How much charge puts AlN¹⁹⁺'s 1sσ level at −1250/9?

An electron in ℝ³ has H = −½Δ − λ(13/r_A + 7/r_B) in atomic units, with A and B fixed 0.3 apart. 1sσ is the lowest level with axial angular momentum 0. We enclose the coupling λ at which its energy is −1250/9.

Bounds are rounded outwards (lower ones down, upper ones up), and the denominator ⟨P·WP⟩ is rounded down. Gaps come from the printed bounds.

Put ξ = (r_A+r_B)/0.3, η = (r_B−r_A)/0.3 and ψ = e^(−2.5ξ)P(ξ,η). Times 2r_Ar_B, the equation becomes LP = λWP, with W = 6ξ + 1.8η ≥ 4.2 and
LP = −(ξ²−1)(P_ξξ − 5P_ξ) − 2ξ(P_ξ − 2.5P) − (1−η²)(P_ηη − 6.25P) + 2ηP_η.
L is symmetric for the weight e^(−5ξ), under which ξ and η are independent, with ⟨ξ⟩ = 6/5, ⟨ξ²⟩ = 37/25, ⟨ξ³⟩ = 236/125, ⟨ξ⁴⟩ = 1569/625, ⟨η²⟩ = 1/3, ⟨η⁴⟩ = 1/5, ⟨η⁶⟩ = 1/7, ⟨η⁸⟩ = 1/9, ⟨η¹⁰⟩ = 1/11 and ⟨η¹²⟩ = 1/13.

λ is the lowest eigenvalue of this problem, and Temple's bound needs a floor ρ under the second. The values of 1/λ are the eigenvalues of the attraction relative to −½Δ + 1250/9. For one charge Z they are (3/50)Z times 1 (once), 1/2, 1/3, …, from hydrogen's levels at m = 0. By Weyl's inequality, the sum's second is at most A's second plus B's first. So 1/λ₂ ≤ (39/50)(1/2) + (21/50)(1), and ρ = 100/81 will do. Adding the two top ones already gives λ ≥ 5/6.

L acts as
L(1) = 6.25 + 5ξ − 6.25η²,
L(η) = 8.25η + 5ξη − 6.25η³,
L(η²) = −2 + 12.25η² + 5ξη² − 6.25η⁴,
L(η³) = −6η + 18.25η³ + 5ξη³ − 6.25η⁵,
L(ξη⁴) = −12ξη² − 5η⁴ + 24.25ξη⁴ + 10ξ²η⁴ − 6.25ξη⁶,
so P = 3 + 5η + 6η² + 5η³ + 2ξη⁴ has LP = 6.75 + 15ξ + 11.25η + 25ξη + 54.75η² + 6ξη² + 60η³ + 25ξη³ − 47.5η⁴ + 48.5ξη⁴ − 31.25η⁵ + 20ξ²η⁴ − 12.5ξη⁶ and WP = 18ξ + 5.4η + 30ξη + 9η² + 36ξη² + 10.8η³ + 30ξη³ + 9η⁴ + 12ξ²η⁴ + 3.6ξη⁵.
Then ⟨P·LP⟩/⟨P·WP⟩ ≈ 568.678/494.346, the mean, is between 1.1503 and 1.1504, so λ ≤ 1.1504. The residual f = LP − 1.15WP is
6.75 − 5.7ξ + 5.04η − 9.5ξη + 44.4η² − 35.4ξη² + 47.58η³ − 9.5ξη³ − 57.85η⁴ + 48.5ξη⁴ − 31.25η⁵ + 6.2ξ²η⁴ − 4.14ξη⁵ − 12.5ξη⁶.
Averaged over η, f² is about 262.58 − 446.36ξ + 214.66ξ² − 24.113ξ³ + 4.2711ξ⁴, and its exact coefficients give ⟨f²⟩ ≤ 9.85. The variance is at most ⟨f²/W⟩/⟨P·WP⟩, and W ≥ 4.2 puts that under 9.85/(4.2×494.346) ≤ 0.00475. Temple's bound, mean − variance/(ρ − mean), is λ ≥ 1.1503 − 0.00475/(100/81 − 1.1504) ≥ 1.093.

Goerisch's device recovers what W ≥ 4.2 wastes: for any polynomial w, ⟨f²/W⟩ ≤ 2⟨fw⟩ − ⟨Ww²⟩ + ⟨(f−Ww)²⟩/4.2. From 2.35 at w = 0, the best w of degrees (0,1) in ξ and η gives 2.29 (λ ≥ 1.0952), (1,2) gives 1.64 (λ ≥ 1.1108), (1,4) gives 1.37 (λ ≥ 1.1173), (2,6) gives 1.16 (λ ≥ 1.1224) and (4,8) gives 1.15 (λ ≥ 1.1226).

At w = 0, dropping any term but the 3 from 3 + 5η + 6η² + 5η³ + 2ξη⁴ leaves only λ ≤ 1.22 without 5η, only λ ≤ 1.21 without 6η², [0.23, 1.19] without 5η³ and [0.91, 1.16] without 2ξη⁴.

Lehmann's method maximizes Temple's bound over all P of given degrees in ξ and η, still with ρ = 100/81. The small w has the same degrees as P, and the large w, which the gap refers to, one more in ξ and two more in η. Each row raises whichever degree turns out to help more.
degrees | λ ≥ (small w) | λ ≥ (large w) | λ ≤ | gap/λ | time
(0,0) | none | none | 1.413 | – | 1 ms
(0,1) | none | none | 1.253 | – | 2 ms
(0,2) | 0.396 | 0.710 | 1.170 | 40% | 3 ms
(0,3) | 0.988 | 1.058 | 1.153 | 8.3% | 4 ms
(0,4) | 1.091 | 1.121 | 1.151 | 2.6% | 5 ms
(1,4) | 1.1366 | 1.1414 | 1.1492 | 0.68% | 20 ms
(1,5) | 1.14760 | 1.14822 | 1.14901 | 0.069% | 20 ms
(1,6) | 1.14845 | 1.14875 | 1.14901 | 0.023% | 30 ms
(2,6) | 1.148934 | 1.148959 | 1.148993 | 0.0030% | 70 ms

By scaling, charges 13 and 7 at the distance 0.3λ have the energy (−1250/9)/λ². By the virial theorem, distance times energy falls as they part, so AlN¹⁹⁺ at 0.3 has 1sσ above (−1250/9)/1.148959 ≥ −120.9.